A sum of squares for two coupled anharmonic coordinates

(a) A particle in two dimensions has H = −∇² + V with V = 4x⁴ + y⁴/4 + x² − xy/4 (ħ²/2m = 1). E₀ is its lowest energy. Enclose E₀ between a sum of squares and a Gaussian.
(b) As in (a), with V = 4x⁴ + 4y⁴ + x² − xy/4.
(c) As in (a), with V = 4x⁴ + 9y⁴ + x² − xy/4.

Bounds are rounded outwards (lower ones down, upper ones up). Gaps and percentages come from the rounded numbers as printed.

(a) For any real vector field W, H = ΣAᵢ†Aᵢ + U with Aᵢ = ∂ᵢ + Wᵢ and U = V + div W − |W|². So E₀ ≥ min U.

W = (2x/3, 2y/3) has div W = 4/3 and |W|² = 4x²/9 + 4y²/9, so
  U = 4x⁴ + y⁴/4 + 5x²/9 − xy/4 − 4y²/9 + 4/3
    = 4(x² − y²/8 + 5/72)² + (3/16)(y² − 1)² + (xy − 1/8)² + 5759/5184
and E₀ ≥ 5759/5184 > 1.11.

W = (7x/4, y/2) has div W = 9/4 and |W|² = 49x²/16 + y²/4, so
  U = 4x⁴ + y⁴/4 − 33x²/16 − xy/4 − y²/4 + 9/4
    = 4(x² − y²/16 − 33/128)² + (15/64)(y² − 97/120)² + (1/2)(xy − 1/4)² + 6911/3840
and E₀ ≥ 6911/3840 > 1.79.

W = (5x/3 − y/15, 2y/3 − x/15) has div W = 7/3 and |W|² = 626x²/225 − 14xy/45 + 101y²/225, so
  U = 4x⁴ + y⁴/4 − 401x²/225 + 11xy/180 − 101y²/225 + 7/3
    = 4(x² − y²/32 − 401/1800)² + (63/256)(y² − 692/675)² + (1/4)(xy + 11/90)² + 56173/30000
and E₀ ≥ 56173/30000 > 1.87.

Upper bound. Let ψ² be Gaussian with covariance C = [[α, κ], [κ, β]] and mean 0, so that its kinetic energy is tr C⁻¹/4. Here ⟨V⟩ = 12α² + 3β²/4 + α − κ/4. With α = 1/5, β = 3/5 and κ = 0, E₀ ≤ (5/4 + 5/12) + (12/25 + 27/100 + 1/5) = 157/60 < 2.62.

So 1.87 ≤ E₀ ≤ 2.62, a gap of 29% of the zero-point energy (2.57). Numerically (uncertified) E₀ ≈ 2.570. On the same scale the lower bounds 1.11, 1.79 and 1.87 miss it by 57%, 30% and 27%, and the upper by 1.9%.

(b) W = (3x/2, 3y/2) has div W = 3 and |W|² = 9x²/4 + 9y²/4, so
  U = 4x⁴ + 4y⁴ − 5x²/4 − xy/4 − 9y²/4 + 3
    = 4(x² − y²/8 − 5/32)² + (63/16)(y² − 11/36)² + (xy − 1/8)² + 1451/576
and E₀ ≥ 1451/576 > 2.51.

W = (7x/4, 3y/2) has div W = 13/4 and |W|² = 49x²/16 + 9y²/4, so
  U = 4x⁴ + 4y⁴ − 33x²/16 − xy/4 − 9y²/4 + 13/4
    = 4(x² − y²/8 − 33/128)² + (63/16)(y² − 107/336)² + (xy − 1/8)² + 1151/448
and E₀ ≥ 1151/448 > 2.56.

Upper bound. Here ⟨V⟩ = 12α² + 12β² + α − κ/4. With α = 1/5, β = 1/5 and κ = 0, E₀ ≤ (5/4 + 5/4) + (12/25 + 12/25 + 1/5) = 183/50 = 3.66.

So 2.56 ≤ E₀ ≤ 3.66, a gap of 31% of the zero-point energy (3.59). Numerically (uncertified) E₀ ≈ 3.586. On the same scale the lower bounds 2.51 and 2.56 miss it by 30% and 29%, and the upper by 2.1%.

(c) W = (2x, 2y) has div W = 4 and |W|² = 4x² + 4y², so
  U = 4x⁴ + 9y⁴ − 3x² − xy/4 − 4y² + 4
    = 4(x² − y²/8 − 3/8)² + (143/16)(y² − 35/143)² + (xy − 1/8)² + 26417/9152
and E₀ ≥ 26417/9152 > 2.88.

Upper bound. Here ⟨V⟩ = 12α² + 27β² + α − κ/4. With α = 1/5, β = 1/6 and κ = 0, E₀ ≤ (5/4 + 3/2) + (12/25 + 3/4 + 1/5) = 209/50 = 4.18.

So 2.88 ≤ E₀ ≤ 4.18, a gap of 32% of the zero-point energy. Numerically (uncertified) E₀ ≈ 4.109. On the same scale the lower bound misses it by 30%, and the upper by 1.7%.